Classical Heisenberg spins on the hcp lattice, with J₁, J₁′, J₃, J₄ and J₅

The infinite hcp lattice consists of the integer points (x, y, z) with x − y ≡ 0 mod 3 for even z and x − y ≡ 1 mod 3 for odd z, with metric R² = x² + xy + y² + 2z². Each site has a classical unit vector S in three dimensions, and H = Σ J Sᵢ·Sⱼ, counting each pair once, with couplings labelled by symmetry class.

class | R² | example | pairs per site
1 | 3 | (0,0,0) to (1,1,0), Δz = 0 | 3
1′ | 3 | (0,0,0) to (1,0,1), Δz = ±1 | 3
3 | 8 | (0,0,0) to (0,0,2) | 1
4 | 9 | (0,0,0) to (2,1,1), Δz = ±1 | 6
5 | 11 | (0,0,0) to (1,1,2) | 6

Bound the ground-state energy per site, E₀, for (J₁, J₁′, J₃, J₄, J₅) = (20, −8, −20, 7, 13), (20, 19, 13, 15, 21), (20, 11, −6, 9, 9) and (−12, −3, 1, 2, 2).

Decimal bounds are rounded outwards (lower ones down, upper ones up). The field that saturates the spins is rounded up, and gaps come from the printed bounds.

The Luttinger–Tisza method relaxes |S| = 1 on every site to ⟨|S|²⟩ = 1 on average. The energy is then a quadratic form in Fourier modes, so E₀ ≥ min λ(k), where λ is the lowest eigenvalue of Λ = ½ Σ J e^(ik·r), summed over the separations r from one sublattice to another. Here k·r = ux + vy + wz, and the sublattices are those of (0,0,0) and (1,0,1). The nonzero upper entries are
Λ₁₁ = Λ₂₂ = J₁(cos(2u−v) + cos(u+v) + cos(u−2v)) + J₃ cos 2w + J₅(cos(2u−v+2w) + cos(2u−v−2w) + cos(u+v+2w) + cos(u+v−2w) + cos(u−2v+2w) + cos(u−2v−2w))
Λ₁₂ = (1/2)J₁′(e^(i(u+w)) + e^(i(u−w)) + e^(i(−v+w)) + e^(i(−v−w)) + e^(i(−u+v+w)) + e^(i(−u+v−w))) + (1/2)J₄(e^(i(3u−v+w)) + e^(i(3u−v−w)) + e^(i(2u+v+w)) + e^(i(2u+v−w)) + e^(i(u−3v+w)) + e^(i(u−3v−w)) + e^(i(−u−2v+w)) + e^(i(−u−2v−w)) + e^(i(−2u+3v+w)) + e^(i(−2u+3v−w)) + e^(i(−3u+2v+w)) + e^(i(−3u+2v−w)))

Symmetric points of the zone, with some exact eigenvalues, are:
k₁ = (0°, 0°, 0°): 3J₁ − 3J₁′ + J₃ − 6J₄ + 6J₅, 3J₁ + 3J₁′ + J₃ + 6J₄ + 6J₅
k₂ = (0°, 0°, 90°): 3J₁ − J₃ − 6J₅ (×2)
k₃ = (120°, 0°, 0°): (2J₃ − 3J₁ − 6J₅)/2 (×2)
k₄ = (60°, −60°, 0°): J₃ − J₁ − J₁′ − 2J₄ − 2J₅, J₁′ + J₃ + 2J₄ − J₁ − 2J₅
k₅ = (120°, 0°, 90°): (6J₅ − 3J₁ − 2J₃)/2 (×2)
k₆ = (120°, 60°, 90°): 2J₅ − J₁ − J₃ (×2)

For (20, −8, −20, 7, 13), in terms of each class's mean C = ⟨Sᵢ·Sⱼ⟩, the energy per site is E = 60C₁ − 24C₁′ − 20C₃ + 42C₄ + 78C₅ ≥ −224. A squared sum of the spins a, b, c, … of a cluster is never negative, and averaging it over the cluster's symmetry images constrains these means. Brackets give the classes of its pairs. Elaborate squares can do better than simple ones, but are listed only where they match the best bound from λ.
On the tetrahedron a (0,0,0), b (1,1,0), c (−1,2,0), d (0,−1,1) [ab, ac, bc in class 1; ad in 1′; bd, cd in 4], ⟨|a + b + c + d|²⟩ = 4 + 6C₁ + 2C₁′ + 4C₄, so L₁ = 2 + 3C₁ + C₁′ + 2C₄ ≥ 0.
On the tetrahedron a (0,0,0), b (1,1,0), c (1,0,1), d (2,−1,2) [ab in 1; ac, bc, cd in 1′; ad, bd in 5], ⟨|a + b − c + d|²⟩ = 4 + 2C₁ − 6C₁′ + 4C₅, so L₂ = 2 + C₁ − 3C₁′ + 2C₅ ≥ 0.
On the rectangle a (0,0,0), b (1,1,0), c (0,0,2), d (1,1,2) [ab, cd in 1; ac, bd in 3; ad, bc in 5], ⟨|b + c − a − d|²⟩ = 4 − 4C₁ − 4C₃ + 4C₅, so L₃ = 1 − C₁ − C₃ + C₅ ≥ 0.
On the tetrahedron a (0,0,0), b (−1,2,0), c (0,−1,1), d (1,1,2) [ab in 1; ac in 1′; bc, cd in 4; ad, bd in 5], ⟨|a + b + c + d|²⟩ = 4 + 2C₁ + 2C₁′ + 4C₄ + 4C₅, so L₄ = 2 + C₁ + C₁′ + 2C₄ + 2C₅ ≥ 0.
On (0,0,0), (−1,2,0), (1,1,2) [ab in 1; ac, bc in 5], L₅ = ⟨|a + b + c|²⟩ = 3 + 2C₁ + 4C₅ ≥ 0. So E + 107 = 17L₁ + 15L₂ + 20L₃ + 4L₄ + 5L₅ ≥ 0.
In floating point, λ = 100, 2, −89, −72, 29, 26 at the symmetric points. The least found is −93.3822, at k = (103.9°, 0°, 0°). A grid of N steps along each reciprocal period misses at most B(2π/N)²/8, where B sums bounds on Λ's second derivatives in those phases. With B = 2639/6, the grids N = 8, 64, 8192 (refined only where needed, in interval arithmetic) have the least λ = −88.3675, −93.3145, −93.38216, and so prove E₀ ≥ −122.3, −93.85, −93.3822, in 0.5 s.
Coplanar spins at azimuth k·r + φ on the site at r (one φ for each sublattice), with k = (103.9°, 0°, 0°), φ = (0°, 0°), all at polar angle 90° (as whenever none is given), have C = (−0.455012, 0.173181, 1, −0.153193, −0.455012) and E ≤ −93.3821. So −93.3822 ≤ E₀ ≤ −93.3821. Relative to the size of the upper bound, the gaps were 140% (bonds), 15% (squares) and 0.00011% (Luttinger–Tisza, all from the grid and rounding). The lower bound used only ⟨|S|²⟩ = 1, so it holds for every mode. The uniform mode has eigenvalue 136, so at magnetization M, E ≥ −93.3822 + 229.3822M², and a field h ≥ 458.77, which adds −hM, saturates the spins.

For (20, 19, 13, 15, 21), E = 60C₁ + 57C₁′ + 13C₃ + 90C₄ + 126C₅ ≥ −346.
On the sites of L₂, ⟨|a + b + c + d|²⟩ = 4 + 2C₁ + 6C₁′ + 4C₅, so L₆ = 2 + C₁ + 3C₁′ + 2C₅ ≥ 0.
On a (0,0,0), b (−1,2,0), c (2,1,1), d (0,0,2), e (1,1,2) [ab, de in 1; ce in 1′; ad in 3; ac, bc, cd in 4; ae, bd, be in 5], L₇ = ⟨|a + b + c + d + e|²⟩ = 5 + 4C₁ + 2C₁′ + 2C₃ + 6C₄ + 6C₅ ≥ 0. So E + 112 = (19/2)L₃ + (45/4)L₄ + (11/4)L₅ + (31/4)L₆ + (45/4)L₇ ≥ 0.
Here λ = 52, −79, −80, −98, 20, 9 at the symmetric points. The least found is −98.4326, at k = (0°, 0°, 74.7°). With B = 8749/12, the grids N = 8, 64, 8192 have the least λ = −98, −98.3051, −98.4326, and so prove E₀ ≥ −154.3, −99.19, −98.4327, in 0.3 s.
Coplanar spins with k = (0°, 0°, 74.7°), φ = (0°, 180°) have C = (1, −0.263873, −0.860742, −0.263873, −0.860742) and E ≤ −98.4324. So −98.4327 ≤ E₀ ≤ −98.4324. The gaps were 252% (bonds), 14% (squares) and 0.00030% (Luttinger–Tisza, at the level of rounding).

For (20, 11, −6, 9, 9), E = 60C₁ + 33C₁′ − 6C₃ + 54C₄ + 54C₅ ≥ −207.
On a (0,0,0), b (1,1,0), c (1,0,1), d (2,−1,2), e (0,0,2) [ab, de in 1; ac, bc, cd, ce in 1′; ae in 3; ad, bd, be in 5], ⟨|a + 2b + 2c + 2d + e|²⟩ = 14 + 8C₁ + 24C₁′ + 2C₃ + 16C₅, so L₈ = 7 + 4C₁ + 12C₁′ + C₃ + 8C₅ ≥ 0.
On the rectangle a (0,0,0), b (3,0,0), c (−1,2,0), d (2,2,0) [ac, bd in 1; ab, cd in a further class 4′, with R² = 9; ad, bc in a further class 6, with R² = 12], ⟨|a − b + c − d|²⟩ = 4 + 4C₁ − 4C₄′ − 4C₆, so 1 + C₁ − C₄′ − C₆ ≥ 0. On a (0,0,0), b (3,0,0), c (0,2,1), d (2,−1,2), e (1,1,2) [de in 1; ce in 1′; ac in a further class 2, with R² = 6; bc, cd in 4; ab in 4′; ad, ae, bd, be in 5], ⟨|a + 2b + c + 2d + 2e|²⟩ = 14 + 8C₁ + 4C₁′ + 8C₄ + 24C₅ + 2C₂ + 4C₄′, so 7 + 4C₁ + 2C₁′ + 4C₄ + 12C₅ + C₂ + 2C₄′ ≥ 0. On a (0,0,0), b (1,1,0), c (−1,2,0), d (0,−1,1), e (2,1,1) [ab, ac, bc in 1; ad, be in 1′; ae, bd, cd, ce in 4; de in 6], ⟨|2a + 2b + 2c + d + e|²⟩ = 14 + 24C₁ + 8C₁′ + 16C₄ + 2C₆, so 7 + 12C₁ + 4C₁′ + 8C₄ + C₆ ≥ 0. On a (−1,1,−1), b (0,0,0), c (1,1,0), d (−1,2,0), e (1,0,1), f (0,2,1) [bc, bd, cd, ef in 1; ab, ad, be, ce, cf, df in 1′; ac, bf, de in 2; ae, af in 5], ⟨|b + c + d − a − e − f|²⟩ = 6 + 8C₁ − 12C₁′ + 4C₅ − 6C₂, so 3 + 4C₁ − 6C₁′ + 2C₅ − 3C₂ ≥ 0. Adding these four with weights 6, 3, 6 and 1 cancels C₂, C₄′ and C₆ and leaves 72 + 94C₁ + 24C₁′ + 60C₄ + 38C₅ ≥ 0, or L₉ = 36 + 47C₁ + 12C₁′ + 30C₄ + 19C₅ ≥ 0. So E + 73 = (21/64)L₁ + (217/32)L₃ + (627/64)L₄ + (25/32)L₈ + (9/8)L₉ ≥ 0.
Here λ = 21, 12, −63, −73, 3, 4 at the symmetric points. The least found is −73, at k₄.
Collinear spins with k = (180°, 0°, 0°), φ = (0°, 0°) have C = (−1/3, −1/3, 1, −1/3, −1/3) and E = −73. So E₀ = −73. The gaps were 184% (bonds) and 0 (squares).

For (−12, −3, 1, 2, 2), E = −36C₁ − 9C₁′ + C₃ + 12C₄ + 12C₅ ≥ −70.
On the tetrahedron a (0,0,0), b (1,0,1), c (2,1,1), d (0,0,2) [bc in 1; ab, bd in 1′; ad in 3; ac, cd in 4], ⟨|a − b + c + d|²⟩ = 4 − 2C₁ − 4C₁′ + 2C₃ + 4C₄, so L₁₀ = 2 − C₁ − 2C₁′ + C₃ + 2C₄ ≥ 0.
On the tetrahedron a (0,0,0), b (1,1,0), c (1,0,1), d (0,0,2) [ab in 1; ac, bc, cd in 1′; ad in 3; bd in 5], L₁₁ = ⟨|a + b + c + 2d|²⟩ = 7 + 2C₁ + 8C₁′ + 4C₃ + 4C₅ ≥ 0. So E + 395/8 = (13/2)L₃ + 6L₁₀ + (3/8)L₁₁ + (97/4)(1 − C₁) + 4(1 + C₅) ≥ 0.
Here λ = −26, −49, 13, 8, 23, 15 at the symmetric points. The least found is −49.0865, at k = (0°, 0°, 86.7°). With B = 1483/12, the grids N = 8, 64, 8192 have the least λ = −49, −49.0846, −49.0865, and so prove E₀ ≥ −58.6, −49.24, −49.0866.
Coplanar spins with k = (0°, 0°, 86.7°), φ = (0°, 180°) have C = (1, −0.057564, −0.993373, −0.057564, −0.993373) and E ≤ −49.0865. So −49.0866 ≤ E₀ ≤ −49.0865. The gaps were 43% (bonds), 0.59% (squares) and 0.00020% (Luttinger–Tisza, all from the grid and rounding).